Bounds from closed walks for the mass-imbalanced Hubbard model on a two-dimensional net with four-rings, 8-rings and four sites per cell at n = 1

Spin-½ electrons move on an infinite two-dimensional lattice with sites A, B, C and D in each cell. Each cell's bonds, with the far end's cell offset in brackets, are of four types:
  α: A–B, A–B(0,1), with t↑ = 1, t↓ = 0.4
  β: B–C, with t↑ = 1, t↓ = 0.4
  γ: C–D(1,0), with t↑ = 1, t↓ = 0.4
  δ: B–D, B–D(0,1), with t↑ = 2, t↓ = 0.8
Coordination numbers are 2 for A and C, 5 for B, and 3 for D.

  H = Σ_bonds [−t↑ T↑_ij − t↓ T↓_ij] + Σ_sites U d_i,

with T↑_ij = c†_i↑ c_j↑ + h.c., T↓_ij = c†_i↓ c_j↓ + h.c., n_i = n_i↑ + n_i↓ and d_i = n_i↑ n_i↓. Here U = 12. There is n = 1 electron per site, with any magnetization, and e is the ground-state energy per site. What do closed walks prove about e and ⟨d⟩?

Bounds are rounded outwards (lower ones down, upper ones up). Gaps come from the printed bounds, as does the percentage after “at least”, which is rounded down.

The Langer–Mattis bound. The lattice is bipartite, so averaging over particle–hole conjugation makes every ⟨n_iσ⟩ = ½. Then b_iσ = (2n_i,−σ − 1)c_iσ has {b, b†} = 1 and ⟨{c, b†}⟩ = 0, so c and b obey Pauli's principle as two orbitals would. Since d = (c†b + b†c)/4 + n_σ/2, H is quadratic in them apart from U/4 per site, and a level ε of the spin-up hopping matrix gives the block [[ε, 15/7], [15/7, 0]] for spin up and 0.4 times that for spin down, with U shared in the ratio of the hoppings. Filling the negative levels gives
  e ≥ 3 − avg √(0.49ε² + 9),
where avg is the mean over that matrix's spectrum. The Fermi sea of the mean hopping in a staggered magnetic field ±Δ has ⟨d_i⟩ = ¼ − m_i², m_i being its staggered shift of ⟨n_i↑⟩. With |U|m² ≥ 2Δm − Δ²/|U|,
  e ≤ 3 + Δ²/12 − avg √(0.49ε² + Δ²).

At wave vector k the levels solve ε⁴ − (12 + 10 cos k₂)ε² + (4 cos k₁ + 4 cos(k₁ − k₂))ε + 2 + 2 cos k₂ = 0. Let w count the walks of j steps to each site, weighted by the product of their t. Then Σw², averaged over the start, is M_2j = avg ε^2j.
  From A, by j:
    1: 1 on B, B(0,1). Σw² = 2.
    2: 4 on D(0,1); 2 on A, D, D(0,2); 1 on A(0,−1), C, A(0,1), C(0,1). Σw² = 32.
    3: 16 on B, B(0,1); 5 on B(0,−1), B(0,2); 4 on C(−1,1); 2 on C(−1,0), C(−1,2); 1 on D(1,0), D(1,1). Σw² = 588.
    4: 68 on D(0,1); 44 on D, D(0,2); 32 on A; 21 on A(0,−1), A(0,1); 17 on C, C(0,1); 10 on D(0,−1), D(0,3); 5 on A(0,−2), C(0,−1), A(0,2), C(0,2); 4 on B(−1,1), B(1,0); 2 on B(−1,0), B(−1,2), B(1,−1), B(1,1). Σw² = 11328.
  From B, by j:
    1: 2 on D, D(0,1); 1 on A(0,−1), A, C. Σw² = 11.
    2: 11 on B; 5 on B(0,−1), B(0,1); 2 on C(−1,0), C(−1,1); 1 on D(1,0). Σw² = 180.
    3: 34 on D, D(0,1); 16 on A(0,−1), A; 12 on C; 10 on D(0,−1), D(0,2); 5 on A(0,−2), C(0,−1), A(0,1), C(0,1); 2 on B(−1,0), B(−1,1), B(1,−1), B(1,0). Σw² = 3284.
    4: 180 on B; 114 on B(0,−1), B(0,1); 36 on C(−1,0), C(−1,1); 25 on B(0,−2), B(0,2); 20 on D(1,0); 10 on C(−1,−1), C(−1,2); 9 on D(1,−1), D(1,1); 8 on D(−1,1); 4 on 4 sites; 2 on 6 sites. Σw² = 63148.
  From C, by j:
    1: 1 on B, D(1,0). Σw² = 2.
    2: 2 on C, D, D(0,1), B(1,−1), B(1,0); 1 on A(0,−1), A. Σw² = 22.
    3: 12 on B; 10 on D(1,0); 5 on B(0,−1), B(0,1); 4 on A(1,−1), D(1,−1), D(1,1); 2 on C(−1,0), C(−1,1), A(1,−2), C(1,−1), A(1,0), C(1,0). Σw² = 366.
    4: 36 on D, D(0,1), B(1,−1), B(1,0); 22 on C; 17 on A(0,−1), A; 10 on D(0,−1), D(0,2), B(1,−2), B(1,1); 9 on C(0,−1), C(0,1); 5 on A(0,−2), A(0,1); 2 on B(−1,0), B(−1,1), D(2,−1), D(2,0). Σw² = 6874.
  From D, by j:
    1: 2 on B(0,−1), B; 1 on C(−1,0). Σw² = 9.
    2: 9 on D; 4 on A(0,−1), D(0,−1), D(0,1); 2 on A(0,−2), C(0,−1), A, C; 1 on B(−1,0). Σw² = 146.
    3: 34 on B(0,−1), B; 10 on C(−1,0), B(0,−2), B(0,1); 4 on C(−1,−1), C(−1,1); 2 on D(−1,0), D(−1,1), D(1,−1), D(1,0); 1 on A(−1,−1), A(−1,0). Σw² = 2662.
Carried on to j = 6, this gives M_2 = (2 + 11 + 2 + 9)/4 = 6, M_4 = (32 + 180 + 22 + 146)/4 = 95, M_6 = (588 + 3284 + 366 + 2662)/4 = 1725, M_8 = (11328 + 63148 + 6874 + 51198)/4 = 33137, M_10 = 657601 and M_12 = 13337945.

In x = ε², the square root has negative even derivatives and positive odd ones. So Gauss's quadrature overestimates its mean, and Radau's, with an extra node at x = 0, underestimates it.
  One Gauss node, at M_2: e ≥ 3 − √(0.49 × 6 + 9) ≥ −0.4555.
  One Radau node, at M_4/M_2 = 95/6 with weight M_2²/M_4 = 36/95, and Δ = 5.8: 3 + 841/300 − (59/95) × 5.8 − (36/95)√(0.49 × 95/6 + 33.64) gives e ≤ −0.2369.
More nodes are zeros of the orthogonal polynomials P_(j+1) = εP_j − a_j P_(j−1), with a_j = 6, 59/6, 1325/354, 531498/78175, ≈5.3562, ≈6.1918. Numbers marked ≈ are rounded from exact fractions, which the later steps use. An equation with ≈ has rounded coefficients, and the nodes solve the exact one. Each sum is of weight × square root, and its bound is certified from unrounded values.
  Gauss, to M_6: 59x² − 1155x + 1325 = 0 at 1.22368 and 18.35260; 0.72115 × 3.09832 + 0.27885 × 4.24179 ≈ 3.41718, so e ≥ −0.4172.
  Radau, to M_8, Δ = 5.8: 1325x² − 34947x + 172390 = 0 at 6.56896 and 19.80614; 0.51385 × 5.80000 + 0.27413 × 6.07114 + 0.21202 × 6.58369 ≈ 6.04049, so e ≤ −0.2371.
  Gauss, to M_10: x³ − 31.731x² + 234.96x − 120.29 ≈ 0 at 0.552445, 10.560002 and 20.618799; 0.625758 × 3.044782 + 0.205006 × 3.764891 + 0.169236 × 4.370722 ≈ 3.416805, so e ≥ −0.4169.
  Radau, to M_12, Δ = 5.8: x³ − 37.923x² + 398.27x − 925.87 ≈ 0 at 3.23767, 13.49553 and 21.18980; 0.44710 × 5.80000 + 0.24437 × 5.93519 + 0.17272 × 6.34451 + 0.13581 × 6.63498 ≈ 6.04048, so e ≤ −0.2371.
Walks of 16, 24 or 32 steps give −0.4168 ≤ e ≤ −0.2371, in <0.1 s. By Radau's rule the lower formula is at most −0.4167.

Anderson's bound instead spreads one cell of H − μN over equivalent terms of an operator h on the sites C01 A10 B10 C10 B11 D11, numbered from 1, and takes its lowest level over all particle numbers. Sites are named by position, so B10 is site B of cell (1,0). The best weights, at μ = 6, round to
  h = −0.562 T↓_23 − 0.238 T↓_25 − 0.4 T↓_34 − 0.4 T↓_16 − 1.032 T↓_36 − 0.568 T↓_56 − 1.307 T↑_23 − 0.693 T↑_25 − T↑_34 − T↑_16 − 2.566 T↑_36 − 1.434 T↑_56 + 12 d_2 + 12.286 d_3 − 0.286 d_5 + 5.874 d_1 + 6.126 d_4 + 12 d_6 − 6 n_2 − 6.143 n_3 + 0.143 n_5 − 2.936 n_1 − 3.064 n_4 − 6 n_6.
With 0, 1, 2, … electrons the lowest levels are about 0.00, −9.23, −15.30, −19.86, −22.94, −25.696, −25.696, −25.696, −22.94, −19.86, −15.30, −9.23, 0.00. The proved minimum gives e ≥ [−25.6964 + 6 × 4]/4 = −0.4241. A separate certificate, not shown, has less rounded coefficients, and its own minimum over all particle numbers gives −0.4240.
Below, U varies, and the best bounds' gap is relative to |upper bound|. Where it is lower, the upper bound is from a state with the down spins frozen on one sublattice.
U | Langer–Mattis | cluster | upper bound | gap
3 | −0.8588 | −1.0022 | −0.6937 | 24%
6 | −0.6464 | −0.7066 | −0.4357 | 48%
12 | −0.4168 | −0.4240 | −0.2371 | 76%
24 | −0.2333 | −0.2273 | −0.1217 | 87%
48 | −0.1209 | −0.1160 | −0.0620 | 87%
The cluster is better at U = 24 and 48. At large U the two formulas tend to −5.88/|U| and −2.94/|U|.

At U = 12, a matrix-product state of bond dimension 120 on independent strips improves the upper bound to −0.2889, so at least 28% of the gap between the two 32-step bounds lies on the upper side. Thus −0.4168 ≤ e ≤ −0.2889. The lower bound comes from walks of 32 steps, by a separate certificate that is not shown. Since e is concave in U with slope ⟨d⟩, the chord to U = 24 gives ⟨d⟩ ≥ (−0.2273 + 0.2889)/12 ≥ 0.005, and that to U = 6 gives ⟨d⟩ ≤ (−0.2889 + 0.6464)/6 ≤ 0.060. Uncertified, the lower formula's slope is 0.026, and the best trial state has 0.021.